Casimir inequalities for a spin-1 Heisenberg strip with two sites, two triangles and two squares per cell

Each cell n ∈ ℤ has spins aₙ and bₙ of length 1 (ħ = 1), and

H = Σₙ [2 (aₙ·bₙ + aₙ·aₙ₊₁ + aₙ·bₙ₊₁ + bₙ·aₙ₊₂) + bₙ·bₙ₊₂].

Bound the ground-state energy per cell, e, in exact rationals by adding angular momenta.

Bounds and percentage ranges are rounded outwards (lower ends down, upper ends up), but a fraction's decimal after ≈ is rounded to the nearest. The gap and percentages come from the printed bounds.

Averaged over n, let x = ⟨aₙ·bₙ⟩, y = ⟨aₙ·aₙ₊₁⟩, z = ⟨aₙ·bₙ₊₁⟩, u = ⟨bₙ·aₙ₊₂⟩ and v = ⟨bₙ·bₙ₊₂⟩, so that e = 2x + 2y + 2z + 2u + v. A block here is two groups of spins, with one coupling inside each and one between them. The pairs in a group of total length A add up to [A(A + 1) − Σs(s + 1)]/2, and groups of lengths A ≥ B have a scalar product in [−B(A + 1), AB]. A block's lowest level is a linear inequality on the means, and a linear program combines these.

Single bonds give x ≥ −2, y ≥ −2, z ≥ −2, u ≥ −2 and v ≥ −2, so e ≥ −4 − 4 − 4 − 4 − 2 = −18.

Blocks of three spins:
- With a₂ + b₂ of length 0, 1 or 2, 2 a₁·(a₂ + b₂) + a₂·b₂ is at least 0 − 2 = −2, −4 − 1 = −5 or −6 + 1 = −5, so x + 2y + 2z ≥ −5 (the last optimum had −10).
- With b₁ + a₃ of length 0, 1 or 2, b₃·(b₁ + a₃) + 2 b₁·a₃ is at least 0 − 4 = −4, −2 − 2 = −4 or −3 + 2 = −1, so x + 2u + v ≥ −4 (was −8).
Then e = (x + 2y + 2z) + (x + 2u + v) ≥ −5 − 4 = −9. An optimal point is x = 0, y = −3/2, z = −1, u = −3/2, v = −1. Such blocks of four, five or six gain nothing in x, y, z, u and v alone.

Bring in the uncoupled p = ⟨bₙ·aₙ₊₁⟩, which must cancel in the end:
- With a₃ + b₃ of length 0, 1 or 2, 2 (b₁ + a₂)·(a₃ + b₃) + 3 a₃·b₃ is at least 0 − 6 = −6, −6 − 3 = −9 or −12 + 3 = −9, so 3x + 2y + 2z + 2u + 2v ≥ −9 (was −10).
- With b₁ + a₂ + b₃ of length 0, 1, 2 or 3, 2 a₃·(b₁ + a₂ + b₃) + b₁·a₂ + b₁·b₃ + a₂·b₃ is at least 0 − 3 = −3, −4 − 2 = −6, −6 + 0 = −6 or −8 + 3 = −5, so 2x + 2y + z + 2u + v + p ≥ −6.
- b₂·(a₁ + a₄) ≥ −1×(2 + 1), so z + u ≥ −3.
- b₁·a₂ ≤ 1×1, so p ≤ 1.
Then e = (1/4)(x + 2y + 2z) + (1/4)(3x + 2y + 2z + 2u + 2v) + (1/2)(2x + 2y + z + 2u + v + p) + (1/2)(z + u) − (1/2)p ≥ −5/4 − 9/4 − 3 − 3/2 − 1/2 = −17/2 = −8.5. An optimal point is x = 0, y = −1, z = −3/2, u = −3/2, v = −1/2, p = 1.

Bring in the uncoupled q = ⟨bₙ·bₙ₊₁⟩, r = ⟨aₙ·bₙ₊₂⟩ and t = ⟨bₙ·bₙ₊₃⟩, which must cancel in the end:
- With b₁ + a₂ + b₃ + b₄ of length 0, 1, 2, 3 or 4, 3 a₃·(b₁ + a₂ + b₃ + b₄) + b₁·a₂ + b₁·b₃ + b₁·b₄ + a₂·b₃ + a₂·b₄ + b₃·b₄ is at least −4, −9, −10, −10 or −9, so 3x + 3y + 4z + 3u + v + p + q + r + t ≥ −10.
- With b₁ + a₂ + b₃ of length 0, 1, 2 or 3, −2 b₄·(b₁ + a₂ + b₃) + b₁·a₂ + b₁·b₃ + a₂·b₃ is at least 0 − 3 = −3, −2 − 2 = −4, −4 + 0 = −4 or −6 + 3 = −3, so z + v + p − 2q − 2r − 2t ≥ −4.
Then e = (1/2)(2x + 2y + z + 2u + v + p) + (1/3)(3x + 3y + 4z + 3u + v + p + q + r + t) + (1/6)(z + v + p − 2q − 2r − 2t) − p ≥ −3 − 10/3 − 2/3 − 1 = −8. An optimal point is x = −1/7, y = −8/7, z = −1, u = −9/7, v = −6/7, p = 1, q = −3/7, r = 1, t = 1.

All two-group blocks of up to six among nine consecutive spins (ordered a₁, b₁, a₂, …), with 16 unknowns, give e ≥ −7.3125 from 15 inequalities, a separate certificate that is not printed. The uncoupled p, q, r and t were picked with hindsight, by trying subsets of the means in this program's certificate.

From above, take products of blocks in which two groups at full length are coupled to their least total spin. The projection theorem gives the moments, and a bond between blocks has their product. Periods of 1, 2, 3 and 4 cells were searched.
- Single spins, repeated every three cells: point a₁, a₃, b₃ up and b₁, a₂, b₂ down. Then x = (−1 + 2×1)/3 = 1/3, y = (−2×1 + 1)/3 = −1/3, z = −1, u = −1 and v = (−2×1 + 1)/3 = −1/3, so e ≤ −13/3 ≈ −4.3333.
- Pairs: nothing lower was found.
- Up to four spins, repeated every three cells: couple b₁ + a₂ (spin 2) with b₃ to total spin 1, pointing down, so that, for example, ⟨b₁·b₃⟩ = −3/2, ⟨bᶻ₁⟩ = −3/4 and ⟨bᶻ₃⟩ = 1/2; likewise b₂ + a₃ with a₄, pointing up. Then x = (2×3/8 − 9/16)/3 = 1/16, y = (3/8 − 9/16 − 3/2)/3 = −9/16, z = (−3/8 − 3/2 − 9/16)/3 = −13/16, u = (−9/16 − 3/2 − 3/8)/3 = −13/16 and v = (−3/2 − 9/16 + 3/8)/3 = −9/16, so e ≤ −77/16 = −4.8125.

Numerically, locally translation-invariant density matrices on 7 spins certify e ≥ −6.898 (0.5 s for the best cluster tried), and a matrix-product state of bond dimension 32 certifies e ≤ −6.379 (1 s). The gap between the rational bounds −7.3125 (from all two-group blocks) and −77/16 is 2.50, about 39% of |e| ≈ 6.379. By the numerical bounds, the rational lower bound's own error is 16 to 38% of that gap.

The matrix-product state has x = −0.053, y = −0.690, z = −1.028, u = −1.180, v = −0.478, p = 0.725, q = −0.455, r = 0.666 and t = 0.797 (uncertified). Its excess over −8, which includes its own error, is the sum of each inequality's slack times its multiplier:

inequality | slack | multiplier | product
2x + 2y + z + 2u + v + p ≥ −6 | 1.373 | 1/2 | 0.687
3x + 3y + 4z + 3u + v + p + q + r + t ≥ −10 | 1.374 | 1/3 | 0.458
z + v + p − 2q − 2r − 2t ≥ −4 | 1.203 | 1/6 | 0.201
p ≤ 1 | 0.275 | 1 | 0.275

These products, from the rounded means, add up to 1.621.

With coupling J on the v bonds, e = 2x + 2y + 2z + 2u + Jv. Keep to coupled pairs. Other blocks then matter too, and give x + u ≥ −3, 2y + u ≥ −4, y + z + u ≥ −4, 2y + z + u ≥ −5, z + u + 2v ≥ −5 and v ≥ −3/2.

J | optimal x, y, z, u, v | e ≥
0 to 4/3 | −1, −1, −1, −2, 1 | −10 + J
4/3 to 2 | 1/3, −1, −5/3, −4/3, −1 | −22/3 − J
2 to 8 | 1/3, −3/2, −1, −1, −3/2 | −19/3 − (3/2)J